Handy–Bessis bounds for the potential −4r + r² (three dimensions, ℓ = 0)

A particle in three dimensions has H = ½p² + V(r), with V = −4r + r² and ħ = m = 1. Its angular momentum is ℓ = 0. Bound the lowest level of this sector, E₀.

Bounds, including derived ones, are rounded outwards (lower ones down, upper ones up). Widths and widening factors come from the printed numbers.

The reduced radial function u obeys −0.5u″ + Uu = Eu, with U = V, and vanishes at the origin like r. The lowest state has no node, so μₜ = ∫rᵗ Gu dr, with G = r, are the moments of a positive measure. For a test function Gh, (H − E)Gh = GR with
  R = −0.5h″ − r⁻¹h′ + (r² − 4r − E)h.
At E = E₀, ∫GRu dr = 0. Taking h = rᵗ gives
  μₜ₊₂ − 4μₜ₊₁ − Eμₜ − 0.5t(t + 1)μₜ₋₂ = 0
With μ₀ = 1, in terms of E, μ₁ and μ₋₁,
  μ₂ = E + 4μ₁
  μ₃ = 4E + 16μ₁ + Eμ₁ + μ₋₁
  μ₄ = 3 + 16E + E² + 64μ₁ + 8Eμ₁ + 4μ₋₁
  μ₅ = 12 + 64E + 8E² + 262μ₁ + 48Eμ₁ + E²μ₁ + 16μ₋₁ + Eμ₋₁

Their Hankel matrix must be positive, also when weighted by r⁻¹. For instance,
  μ₂ − μ₁² = E + 4μ₁ − μ₁² ≥ 0
  μ₁μ₃ − μ₂² = −E² − 4Eμ₁ + Eμ₁² + μ₁μ₋₁ ≥ 0
Where that fails, some h has R > 0, which the integral above forbids at E₀. At E = −3.7,
  h = r⁴ − 20r² − 30r + 230
  h′ = 4r³ − 40r − 30
  h″ = 12r² − 40
  R = r⁶ − 4r⁵ − 16.3r⁴ + 50r³ + 266r² − 1031r + 911 + 30r⁻¹
R is positive for r > 0, with minimum 1.5 at r ≈ 2.15. As h > 0 too, the local energy E + R/h exceeds E, and E₀ > −3.7 (Barta).
At E = −2.5,
  h = r⁴ − 14r³ + 68r² − 124r + 50
  h′ = 4r³ − 42r² + 136r − 124
  h″ = 12r² − 84r + 136
  R = r⁶ − 18r⁵ + 126.5r⁴ − 431r³ + 706r² − 426r − 79 + 124r⁻¹
R is positive for r > 0, with minimum 1.3 at r ≈ 3.29. Here h changes sign at r ≈ 0.552 and 3.64. Kept only where h < 0, so that hR < 0, the test function is a trial state of energy below E, so E₀ < −2.5.
The table has the best bounds found as more moments are used, each with an exactly checked h. Diagonalization guides the search for E. The interval's width is relative to the first excitation energy in this sector, E₁ − E₀ ≈ 1.46.

moments up to | matrix size | E₀ | width | seconds
r² | 2 | ≥ −4.01 | — | 0.05
r⁴ | 3 | ≥ −3.78 | — | 0.04
r⁶ | 4 | [−3.57, −2.74] | 0.57 | 0.06
r⁸ | 5 | [−3.37, −3.10] | 0.18 | 0.06
r¹⁰ | 6 | [−3.333, −3.263] | 0.048 | 0.08
r¹² | 7 | [−3.293, −3.267] | 0.018 | 0.1
r¹⁴ | 8 | [−3.293, −3.2854] | 0.0052 | 0.1
r¹⁶ | 9 | [−3.2876, −3.2858] | 0.0012 | 0.2
r²⁰ | 11 | [−3.287011, −3.286941] | 4.8×10⁻⁵ | 0.2
r²⁴ | 13 | [−3.2869750, −3.2869705] | 3.1×10⁻⁶ | 0.3
r²⁸ | 15 | [−3.28697144, −3.28697127] | 1.2×10⁻⁷ | 0.5

With moments up to r¹⁰: leaving out the matrix weighted by r⁻¹ widens the interval to [−3.36, −2.68], by a factor of 9.7. Any positive factor may multiply both the measure and the test function, which changes the recursion. With moments up to r¹⁰, and factors scaled to the diagonalized state's size:

factor | E₀ | width
exp(−0.3r) | [−3.321, −3.243] | 0.053
exp(−0.8r) | [−3.303, −3.240] | 0.043
exp(−2r) | [−3.312, −3.251] | 0.042
exp(−0.07r²) | [−3.305, −3.261] | 0.030
exp(−0.2r²) | [−3.2908, −3.281] | 0.0067
exp(−0.4r²) | [−3.28737, −3.2856] | 0.0012

With the factor exp(−0.4r²),
  R = −0.5h″ + (0.8r − r⁻¹)h′ + (0.68r² − 4r + 1.2 − E)h
  0.68μₜ₊₂ − 4μₜ₊₁ + [0.4(2t + 3) − E]μₜ − 0.5t(t + 1)μₜ₋₂ = 0
At E = −3.3,
  h = r⁶ − 14r⁵ + 62r⁴ − 100r³ + 150r² − 50r + 58
  h′ = 6r⁵ − 70r⁴ + 248r³ − 300r² + 300r − 50
  h″ = 30r⁴ − 280r³ + 744r² − 600r + 300
  R = 0.68r⁸ − 13.52r⁷ + 107.46r⁶ − 435r⁵ + 958.4r⁴ − 1114r³ + 534.44r² + 103r − 189 + 50r⁻¹
R is positive for r > 0, with minimum 0.50 at r ≈ 1.40. Also h > 0, so E₀ > −3.3.
At E = −3.282,
  h = r⁶ + 50r⁵ − 300r⁴ + 333r³ − 800r² − 20r − 467
  h′ = 6r⁵ + 250r⁴ − 1200r³ + 999r² − 1600r − 20
  h″ = 30r⁴ + 1000r³ − 3600r² + 1998r − 1600
  R = 0.68r⁸ + 30r⁷ − 394.718r⁶ + 1850.54r⁵ − 4201.6r⁴ + 4728.106r³ − 2103.16r² − 235.64r + 306.906 + 20r⁻¹
R is positive for r > 0, with minimum 0.14 at r ≈ 1.88. Here h changes sign at r ≈ 4.86, so E₀ < −3.282.

moments up to | E₀ with this factor | width | seconds
r² | ≥ −4.69 | — | 0.04
r⁴ | [−3.39, −2.13] | 0.86 | 0.07
r⁶ | [−3.34, −3.23] | 0.075 | 0.07
r⁸ | [−3.296, −3.2831] | 0.0088 | 0.08
r¹⁰ | [−3.28737, −3.2856] | 0.0012 | 0.09
r¹² | [−3.28708, −3.286955] | 8.6×10⁻⁵ | 0.1
r¹⁴ | [−3.2869740, −3.286955] | 1.3×10⁻⁵ | 0.1
r¹⁶ | [−3.2869720, −3.28697089] | 7.6×10⁻⁷ | 0.2
r²⁰ | [−3.28697136, −3.28697133] | 2.1×10⁻⁸ | 0.3

E₀ is concave in the coefficient of r in V, with slope ⟨r⟩. The same method gives E₀ ≥ −3.4291649 at −4.07 and E₀ ≥ −3.1470655 at −3.93. The chords to E₀ ≤ −3.28697133 at −4 put ⟨r⟩ in [1.998, 2.032], and diagonalization gives 2.015.

Let E* be the lowest level for ℓ = 1. With test functions r² exp(−0.4r²) h,
  R = −0.5h″ + (0.8r − 2r⁻¹)h′ + (0.68r² − 4r + 2 − E)h
  0.68μₜ₊₂ − 4μₜ₊₁ + [0.4(2t + 5) − E]μₜ − 0.5t(t + 3)μₜ₋₂ = 0
  μ₂ = (−50 + 25E + 100μ₁)/17
  μ₃ = (−5000 + 2500E + 8810μ₁ + 425Eμ₁ + 850μ₋₁)/289
  μ₄ = (−387375 + 190500E + 10625E² + 728000μ₁ + 85000Eμ₁ + 85000μ₋₁)/4913
At E = −3.06,
  h = r² − 0.6r + 1.3
  h′ = 2r − 0.6
  h″ = 2
  R = 0.68r⁴ − 4.408r³ + 9.944r² − 8.716r + 1.578 + 1.2r⁻¹
R is positive for r > 0, with minimum 0.053 at r ≈ 2.32. Also h > 0, so E* > −3.06.
At E = −2.97,
  h = r⁴ − 6.2r³ + 8.4r² − 12r − 0.8
  h′ = 4r³ − 18.6r² + 16.8r − 12
  h″ = 12r² − 37.2r + 16.8
  R = 0.68r⁶ − 8.216r⁵ + 38.682r⁴ − 87.454r³ + 88.644r² − 10.24r − 45.976 + 24r⁻¹
R is positive for r > 0, with minimum 0.0080 at r ≈ 2.00. Here h changes sign at r ≈ 5.01, so E* < −2.97.
Moments up to r²⁰ put E* in [−2.97899537, −2.97899535], and E* − E₀ in [0.30797596, 0.30797601].